The scattering length of the Woods–Saxon potential of radius 2 in the s wave, bounded by its Born series

In the continuum in three dimensions, H = −∇² + g v(r) (ħ = 1, mass ½), with v(r) = 1/(1 + e^(r − 2)). At zero energy and ℓ = 0 the radial function R approaches 1 − a/r. How tightly do N Born terms confine a at g = −0.31 and g = 1.2, and what changes with ℓ = 1?

Bounds are rounded outwards (lower ones down, upper ones up), as is the limit on the eigenvalues x, but coefficients in formulas go to the nearest. Percentages, except shares of μ, come from the printed numbers.

In the Born series a = m₀g − m₁g² + m₂g³ − …, each order inserts v and the zero-energy Green function 1/max(r, s) once more. Piecewise Taylor polynomials enclose these nested integrals in 0.5 s:

m₀ = ∫ r² v dr ≈ 9.512668
m₁ ≈ 22.92924, m₂ ≈ 58.65428, m₃ ≈ 151.0902, m₄ ≈ 389.5877, m₅ ≈ 1004.708, m₆ ≈ 2591.103

These are moments of a positive measure μ on the eigenvalues x of the Birman–Schwinger kernel K = √v (−∇²)⁻¹ √v, and a = ∫ g dμ/(1 + gx). Here Tr K ≈ 3.5139 and Tr K² ≈ 6.8543, which exceeds each x², so 0 < x < 1/0.38. For g > −0.38, Jensen's inequality for dμ shows that 9.51267g/(1 + 2.41039g) is below a for repulsion and above it for attraction. For x dμ it gives a ≤ 9.51267g − 22.9292g²/(1 + 2.55806g). For (1 − 0.38x)dμ, whose mean is (m₁ − 0.38m₂)/(m₀ − 0.38m₁) ≈ 0.801202, it gives a ≥ 1.14955g/(1 + 0.801202g) + 8.36312g/(1 + 50g/19). With m₀m₂ − m₁² ≈ 32.209, m₀m₃ − m₁m₂ ≈ 92.373 and m₁m₃ − m₂² ≈ 24.057, the two-point Gauss rule sharpens the first formula to (9.51267g + 4.35240g²)/(1 + 2.86793g + 0.746907g²). Decimals are shown rounded, while these formulas, the Born sums and the bounds use unrounded ones. The tables use such rules for N moments, fixing nodes at the ends of the range as needed (Radau, Lobatto), and gaps are relative to a as found by direct integration.

At g = −0.31 the sector has no bound state, since 0.31 < 0.38:
N | Born sum | lower | upper | gap
1 | −2.949 | −16.1 | −2.9 | 95%
2 | −5.152 | −15.0 | −11.6 | 25%
3 | −6.900 | −14.55 | −13.59 | 6.9%
4 | −8.295 | −14.23 | −13.8499 | 2.7%
5 | −9.411 | −13.886 | −13.85708 | 0.21%
6 | −10.30 | −13.8586 | −13.8573607 | 0.0089%
Direct integration (uncertified) gives −13.8573648, so the four-term sum misses by 40% and the Gauss rule by 0.054%.

At g = 1.2 the series diverges, its radius being below m₀/m₁ ≈ 0.4149:
N | Born sum | lower | upper | gap
1 | 11.42 | 2.74 | 11.42 | 270%
2 | −21.60 | 2.93 | 3.48 | 17%
3 | 79.75 | 3.116 | 3.302 | 5.8%
4 | −233.5 | 3.2050 | 3.264 | 1.8%
5 | 735.9 | 3.2067 | 3.21133 | 0.14%
6 | −2264 | 3.210605 | 3.21113 | 0.016%
7 | 7020 | 3.210613 | 3.2106384 | 0.00079%
Direct integration (uncertified) gives 3.2106363, so the upper bound has 90% of the slack at N = 4.

With ℓ = 1, R approaches r − a/r²:
m₀ = ∫ r⁴ v dr/3 ≈ 51.06253
m₁ ≈ 17.79367, m₂ ≈ 8.929830, m₃ ≈ 4.854220
Now Tr K ≈ 1.1713 and Tr K² ≈ 0.37485, so 0 < x < 1/1.63. For g > −1.63, 28.9969g/(1 + 0.146791g) + 22.0656g/(1 + 100g/163) ≤ a ≤ 51.0625g − 17.7937g²/(1 + 0.501854g). At g = −0.31 that is −17.8644 ≤ a ≤ −17.8543, around the integrated −17.85957, a gap of 0.057% instead of 6.9%. The Gauss rule (51.0625g + 14.8060g²)/(1 + 0.638426g + 0.0475910g²) gives a ≤ −17.85945. Numerically, the largest x is 1/1.777 instead of 1/0.3878, and its share of μ 52% instead of 93%.